A one-dimensional cluster ABC with contact forces

The real line holds one particle A of mass 2, one particle B of mass 9 and a fixed centre C. H = Σpᵢ²/2mᵢ + Σgᵢⱼδ(xᵢ − xⱼ) over three pairs (ħ = 1), where g(AB) = −1, g(AC) = −1 and g(BC) = −4. Is ABC stable, and where is the bottom E of its spectrum?

Decimal bounds, including those on the margin of stability, are rounded outwards (lower ones down, upper ones up). Percentages come from the printed bounds.

A pair of reduced mass μ has the cusp exp(−κ|x|), with κ = −μg: κ(AB) = 1 × 18/11 = 18/11, κ(AC) = 1 × 2 = 2 and κ(BC) = 4 × 9 = 36. So AB is bound at −½ × 18/11 × 1 = −9/11, AC is bound at −½ × 2 × 1 = −1 and BC is bound at −½ × 36 × 4 = −72.

Share each particle's kinetic energy equally among its attractive pairs (two for A, two for B), which then have reduced masses μ(AB) = 36/11, μ(AC) = 4 and μ(BC) = 18. That gives E ≥ −Σμg²/2 = −1624/11 ≥ −147.6364.

Barta: E is at least the least Hψ/ψ of any positive ψ. The product ψ of the three cusps cancels every δ, and decays in each gap at the rate a = Σκ of the pairs spanning it. With vᵢ = −∂ᵢ ln ψ/mᵢ, the three orderings up to reflection have
ordering | a | v | Hψ/ψ = −Σ½mv² | probability
ABC | 40/11, 38 | −20/11, −42/11, 0 | −400/121 − 7938/121 = −758/11 | 207/436
ACB | 40/11, 414/11 | −20/11, 0, 46/11 | −400/121 − 9522/121 = −82 | 209/436
BAC | 414/11, 38 | −46/11, −2/11, 0 | −9522/121 − 4/121 = −866/11 | 5/109
The least value, in ACB, proves E ≥ −82. The probabilities go as 1/Πa, and averaging gives E ≤ −90686/1199 ≤ −75.6346.

The v need not be a gradient. Squaring ∂ᵢ + mᵢvᵢ proves E ≥ −max Σ½mv² whenever the separation speeds of two neighbours, before and after their exchange, add up to at least −2g: 2 for AB, 2 for AC and 8 for BC. The centre C keeps v = 0. The optimum rounds to this, with v reversed and negated in mirror images.
ordering | v | Σ½mv²
ABC | −2.04, −3.99, 0 | 75.80205
ACB | −1.85, 0, 4.01 | 75.78295
BAC | −4.1, −0.15, 0 | 75.6675
In ACB, for instance, AC has 1.85 + 0.15 = 2 with CAB and CB has 4.01 + 3.99 = 8 with ABC. Hence E ≥ −75.80205.

For an upper bound, let the rate in a gap depend freely on the two groups that it separates: a = 3.8 for A–BC, 36.9 for B–AC and 38.9 for C–AB.
ordering | probability | v | Σ½mv² | contacts Σga
ABC | 0.4636 | −1.9, −3.9, 0 | 72.06 | −3.8 − 155.6 = −159.4
ACB | 0.4887 | −1.9, 0, 4.1 | 79.26 | −3.8 − 147.6 = −151.4
BAC | 0.0477 | −4.1, −1, 0 | 76.65 | −36.9 − 38.9 = −75.8
The unrounded entries give E ≤ −75.7067, and sums of 3, 8 and 24 such functions give −75.7280, −75.7495 and −75.7523 (0.45 s).

Against E ≤ −75.7523, relative gaps are 95% for shared kinetic energy, 8.2% for Barta and 0.044% for the unrounded v, whose bound is −75.7859 (6 ms). Uncertified, the optimum's multipliers (and the trial state) give probability 0.499 (0.496) to ACB, 0.451 (0.456) to ABC and 0.050 (0.048) to BAC, while ⟨δ⟩ is 3.67 (3.59) for AB, 3.70 (3.70) for AC and 36.05 (36.05) for BC.

Thresholds are −72 for A + BC, −1 for B + AC and −9/11 for C + AB. So ABC is stable, by at least 3.7523 and at most 3.7859, against A + BC.